Is there a complete gap above band 1 of a tetragonal lattice with space group P422?

An atom in the infinite continuum has H = −∇² + V with

V = cos z + 0.8 (cos x + cos y) − 0.8 (sin 2x sin y sin z − sin x sin 2y sin z).

The coordinates are the phases bᵢ·r of the cell's reciprocal basis, so ∇² = ∂x² + ∂y² + 0.75∂z², with energies in units of ħ²b₁²/2m. Reciprocal vectors G = (h, j, l) have integer entries, and |G|² = h² + j² + 0.75l². Bound Δ = min E₂(k) − max E₁(k), over the whole Brillouin zone of the primitive cell.

Bounds are rounded outwards (lower ones down, upper ones up), and squared distances are rounded up. Percentages and bounds on Δ come from the printed numbers, unless marked “before rounding” or “by slope”.

Term by term V ≥ −(1×1 + 0.8×2 + 0.8×2) = −4.2, and subdividing the cell proves V ≥ v = −2.61. Treated as separate oscillators (uncertified), the wells give Δ ≈ 1.2.

well at (in units of π) | per primitive cell | V | curvatures κ | quanta √(2κ) | lowest level
(1, 1, 1) | 1 | −2.60 | 0.750, 0.800, 0.800 | 1.22, 1.26, 1.26 | −0.73

Symmetry and time reversal leave 1/16 of the zone, a polyhedron with corners Γ = (0, 0, 0), Z = (0, 0, 1/2), X = (1/2, 0, 0), R = (1/2, 0, 1/2), M = (1/2, 1/2, 0) and A = (1/2, 1/2, 1/2), where |k|² ≤ 11/16. Plane waves up to a cutoff give upper bounds. On the rest H(k) ≥ d(G) = (|G| − |k|max)² − 2.61. If every d exceeds 0.2, subtracting Σ V|G⟩⟨G|V/(d − 0.2) over them (Schur) gives a lower matrix, whose levels below 0.2 are lower bounds at every k. Where a coarse search puts the edges, the two matrices give:

G² up to | waves | least d | E₁ at A | E₂ at X
3 | 29 | (√4 − 0.829)² − 2.61 ≈ −1.2 | ≤ −0.758, no lower bound | ≤ −0.089, no lower bound
5.75 | 81 | (√6.75 − 0.829)² − 2.61 ≈ 0.5 | [−0.934, −0.862] | [−0.230, −0.168]
9.75 | 147 | (√10 − 0.829)² − 2.61 ≈ 2.8 | [−0.8760, −0.8693] | [−0.1826, −0.1759]
14.75 | 277 | (√15.75 − 0.829)² − 2.61 ≈ 7.2 | [−0.87230, −0.87184] | [−0.17854, −0.17826]

With 277 waves, the symmetry points and corners show that Δ ≤ −0.178 + 0.873 = 0.695:

k | levels for V = 0 | E₁ | E₂
Γ | 0, 3/4 (×2) | [−0.979, −0.978] | [0.094, 0.095]
Z | 3/16 (×2) | [−0.967, −0.966] | [−0.073, −0.072]
X | 1/4 (×2) | [−0.932, −0.931] | [−0.179, −0.178]
R | 7/16 (×4) | [−0.920, −0.919] | [−0.166, −0.165]
M | 1/2 (×4) | [−0.885, −0.884] | [−0.134, −0.133]
A | 11/16 (×8) | [−0.873, −0.871] | [−0.121, −0.120]

In between, use that H(k) − |k|² is affine in k. Cut the domain into eight cells and freeze the lowest state of each centre. Its energy is at least E₁ and convex in k, so the corners prove E₁ ≤ −0.732:

corners (worst 6 cells) | top Ritz value there
(1/4, 1/4, 1/4), X, R, A | −0.876, −0.831, −0.859, −0.732
(1/4, 1/4, 1/4), X, M, A | −0.875, −0.818, −0.809, −0.744
(1/4, 1/4, 1/4), (1/4, 1/4, 1/2), R, A | −0.880, −0.900, −0.845, −0.772
Γ, Z, R, (1/4, 1/4, 1/4) | −0.881, −0.910, −0.783, −0.898
(1/4, 1/4, 0), X, M, (1/4, 1/4, 1/4) | −0.913, −0.859, −0.785, −0.886
Γ, X, R, (1/4, 1/4, 1/4) | −0.868, −0.859, −0.795, −0.897

For E₂, cut the domain afresh, and in each cell add to the lower matrix a large multiple of the projector on the centre's lowest state. That has rank one, so the least eigenvalue μ is still at most E₂. For any point c, μ − |k − c|² is concave in k, so its least value at the corners bounds the whole cell. With rounded entries this gives E₂ ≥ −0.311:

corners (worst 6 cells) | μ there | c | squared distance to c | least difference
Γ, X, M, (1/4, 1/4, 1/4) | 0.085, −0.225, −0.266, −0.027 | (0.5, 0.29, 0) | 0.335, 0.085, 0.045, 0.111 | −0.311
(1/4, 1/4, 1/4), X, M, A | −0.066, −0.186, −0.186, −0.188 | (0.5, 0.25, 0.25) | 0.063, 0.110, 0.110, 0.110 | −0.298
Γ, Z, R, (1/4, 1/4, 1/4) | 0.022, −0.103, −0.272, −0.039 | (0.42, 0, 0.42) | 0.309, 0.182, 0.012, 0.114 | −0.287
Γ, X, R, (1/4, 1/4, 1/4) | 0.054, −0.226, −0.228, −0.042 | (0.5, 0, 0.25) | 0.297, 0.047, 0.047, 0.125 | −0.275
(1/4, 1/4, 1/4), (1/4, 1/4, 1/2), R, A | −0.043, −0.038, −0.190, −0.211 | (0.5, 0.27, 0.5) | 0.110, 0.063, 0.073, 0.053 | −0.264
(1/4, 1/4, 1/4), (1/2, 1/4, 1/4), R, A | −0.067, −0.158, −0.173, −0.200 | (0.5, 0.28, 0.5) | 0.111, 0.048, 0.079, 0.049 | −0.252

Conversely, E₁ ≥ −0.87230 at A and E₂ ≤ −0.17826 at X, so Δ ≤ 0.69404. The slack is the distance to that, as a share of its size. Now bisect the worst cell repeatedly, each half keeping its parent's bound if that is better. Here the corner values and distances aren't rounded. For comparison, the last column uses only that √(E + 2.61) has slope at most 1 in k, with at least as many cells.

cells | max E₁ ≤ | min E₂ ≥ | Δ ≥ | slack | time | Δ ≥, by slope
3 + 3 | −0.649 | −0.363 | 0.286 | 59% | 0.5 s | −1.874
8 + 8 | −0.732 | −0.310 | 0.422 | 39% | 1.7 s | −1.278
40 + 40 | −0.851 | −0.200 | 0.651 | 6.2% | 8.8 s | −0.465
200 + 200 | −0.87180 | −0.17876 | 0.69304 | 0.14% | 46 s | 0.093

So 0.69304 ≤ Δ ≤ 0.69404, and the gap is complete. Before rounding, the cutoff's uncertainty in the two levels behind the upper bound makes up 74% of this interval. The cells that could still hold the edges are too spread out to locate them. The oscillator estimate is about 1.7 times the gap.

The same proof at other depths gives:

V scaled by | max E₁ | min E₂ | Δ
0.25 | [0.342, 0.343] | [0.259, 0.261] | [−0.084, −0.081]
0.5 | [−0.039, −0.035] | [0.198, 0.203] | [0.233, 0.242]
0.75 | [−0.445, −0.441] | [0.039, 0.040] | [0.480, 0.485]
1 | [−0.87230, −0.87180] | [−0.17876, −0.17826] | [0.69304, 0.69404]

The gap opens between 0.25 and 0.5 times this depth.